Ground-space overlaps and the gap of a 5-state chain with a matrix-product ground state

On an infinite chain with the states |0⟩, |1⟩, |2⟩, |3⟩, |4⟩, Ω has amplitudes ⋯A(s₁)A(s₂)⋯, where
A(0) = [[1,0,0], [0,−1,0], [0,0,1]]
A(1) = [[0,2,0], [0,0,1], [−2,0,0]]
A(2) = [[0,1,0], [0,0,−1], [1,0,0]]
A(3) = [[0,0,2], [2,0,0], [0,2,0]]
A(4) = [[1,0,0], [0,2,0], [0,0,−1]]
In H = Σhᵢ, each h projects 2 adjacent sites on the kernel of their density matrix in Ω. Bound the bulk gap Δ.

All bounds are rounded outwards (lower ones down, upper ones up). Percentages come from the printed bounds.

The entries of A(s₁)A(s₂) give the 2-site states that occur in Ω:
(1,1): |00⟩ + |04⟩ + 4|13⟩ + 2|23⟩ − 4|31⟩ + 2|32⟩ + |40⟩ + |44⟩
(1,2): 2|01⟩ + |02⟩ − 2|10⟩ + 4|14⟩ − |20⟩ + 2|24⟩ + 4|33⟩ + 2|41⟩ + |42⟩
(1,3): 2|03⟩ + 2|11⟩ − 2|12⟩ + |21⟩ − |22⟩ + 2|30⟩ − 2|34⟩ + 2|43⟩
(2,1): −2|03⟩ − 2|11⟩ + |12⟩ + 2|21⟩ − |22⟩ + 2|30⟩ + 2|34⟩ + 4|43⟩
(2,2): |00⟩ − 2|04⟩ + 2|13⟩ − 2|23⟩ + 4|31⟩ + 2|32⟩ − 2|40⟩ + 4|44⟩
(2,3): −|01⟩ + |02⟩ + |10⟩ − |14⟩ − |20⟩ + |24⟩ + 4|33⟩ + 2|41⟩ − 2|42⟩
(3,1): −2|01⟩ + |02⟩ − 2|10⟩ − 2|14⟩ + |20⟩ + |24⟩ + 4|33⟩ + 2|41⟩ − |42⟩
(3,2): 2|03⟩ − 4|11⟩ − 2|12⟩ + 2|21⟩ + |22⟩ − 2|30⟩ + 4|34⟩ − 2|43⟩
(3,3): |00⟩ − |04⟩ − 4|13⟩ + 2|23⟩ + 2|31⟩ − 2|32⟩ − |40⟩ + |44⟩
They span 9 of 25 dimensions. Products of length 2 span all 3×3 matrices and 3 sites have exactly 9 zero-energy states. So on any longer stretch those differ only by their end indices, and Ω is the infinite chain's only one.

Lower bounds. Let εₘ be the least nonzero level of m consecutive terms with open ends. Terms more than 1 apart commute, so their products are ≥ 0, and ‖h‖ ≤ 1. Squaring the block and adding its translates, as Knabe did, then gives Δ ≥ (mεₘ − 1)/(m − 1), which no length below makes positive. A semidefinite program also finds a γ for which H² − γH splits into positive m-term pieces and positive distant products, so Δ ≥ γ.
m | largest matrix | εₘ ≥ | unknowns in the program | γ | seconds
2 | 42 | 0.0910 | 51 | fails (≈ −0.45) | 0.06
3 | 209 | 0.0890 | 2301 | 0.0584 | 5

The transfer map E(X) = ΣA(s)XA(s)ᵀ is [[2,5,4], [4,5,2], [5,4,2]] on X₁₁,X₂₂,X₃₃ and [[1,1,4], [4,−3,−3], [−3,4,0]] on X₁₂,X₂₃,X₃₁ (likewise transposed). From (x − 11)(x² + 2x − 2)(x³ + 2x² + 17x − 49)² = 0 its top eigenvalue is λ = 11, with left eigenvector L = diag(46, 61, 34) and right R = diag(1, 1, 1). The next in modulus is 4.98e^(±0.63πi), so the correlation length is 1.26.

Inner products of n-site ground states are entries of Eⁿ, here block by block:
E²: [[44,51,26], [38,53,30], [36,53,32]]; [[−7,14,1], [1,1,25], [13,−15,−24]]
E³: [[422,579,330], [438,575,318], [444,573,314]]; [[46,−45,−70], [−70,98,1], [25,−38,97]]
They fix δ = ‖G_XY G_YZ − G_XYZ‖, where G projects on the zero-energy states of adjacent stretches X, Y, Z. Following Fannes, Nachtergaele and Werner, cover the chain by blocks XY of m terms, s = |X| = |Z| sites apart. Each is at least εₘ(1 − G), and those projectors add up to an operator with gap at least 1 − 2δ. Averaging over the s placements gives Δ ≥ (s/m)εₘ(1 − 2δ):
2+1+2 sites: δ ≤ 0.764, no bound
2+2+2 sites: δ ≤ 0.378, Δ ≥ (2/3)·0.0890·0.244 ≥ 0.0144
Nachtergaele's martingale method instead sorts an excitation by the leftmost site Z at which it leaves the ground space. If YZ has n sites and m terms, X is infinite and δ√n < 1, then Δ ≥ εₘ(1 − δ√n)²/m:
∞+2+1 sites: δ ≤ 0.471, δ√3 ≤ 0.816, Δ ≥ 0.0910·0.184²/2 ≥ 0.00154
∞+3+1 sites: δ ≤ 0.153, δ√4 ≤ 0.306, Δ ≥ 0.0890·0.694²/3 ≥ 0.0142

One site has density matrix [[141,0,0,0,−110], [0,381,−37,0,0], [0,−37,141,0,0], [0,0,0,564,0], [−110,0,0,0,324]]/1551. A single mode Σₓe^(ikx)(Oₓ − ⟨O⟩)Ω is orthogonal to Ω, so Δ is at most its energy f/S, where f and S are the Fourier sums over all x of ⟨O₀†HOₓ⟩ and of the connected Cₓ = ⟨O₀†Oₓ⟩. Cₓ and S come from unrounded values. The 9 best distinct bounds from the |s⟩⟨t|, with k the best multiple of π/2 or π/3 for each O:
O | ⟨O⟩ | C₀, C₁, C₂ | f | k | S | Δ ≤
|1⟩⟨0| | 0 | 1/11, −0.00639, −0.00641 | 0.09175 − 0.01272 cos k | π/2 | 0.1037 | 0.885
|1⟩⟨2| | −37/1551 | 0.0903, −0.00678, 0.00155 | 0.0920 − 0.0180 cos k | 0 | 0.0792 | 0.935
|1⟩⟨3| | 0 | 4/11, −0.0305, −0.0166 | 0.371 + 0.0107 cos k | 2π/3 | 0.441 | 0.830
|1⟩⟨4| | 0 | 108/517, 10/1551, 0.00800 | 0.22016 + 0.030231 cos k | π | 0.21154 | 0.898
|3⟩⟨0| | 0 | 1/11, −0.0115, −0.00916 | 0.0739 − 0.00593 cos k | 2π/3 | 0.122 | 0.631
|3⟩⟨1| | 0 | 127/517, −0.0305, −0.0166 | 0.196 − 0.000315 cos k | 2π/3 | 0.323 | 0.608
|3⟩⟨2| | 0 | 1/11, −0.0115, −0.0160 | 0.07320 − 0.01079 cos k | 2π/3 | 0.1415 | 0.556
|3⟩⟨4| | 0 | 108/517, 32/17061, 0.00158 | 0.1735 + 0.01767 cos k | 2π/3 | 0.2225 | 0.741
|4⟩⟨2| | 0 | 1/11, −64/17061, 0.000778 | 0.1026 + 0.004273 cos k | π | 0.1023 | 0.962
Optimizing a plane wave of one tensor that replaces the A's on 1, 2, 3 sites (36, 180, 900 parameters, 5 s) gives Δ ≤ 0.129, 0.118, 0.117 at k = 31π/48.

So 0.0584 ≤ Δ ≤ 0.117, a width of 50% of the upper bound. Overlapping blocks reach 12% of the upper bound, and the martingale method 12%.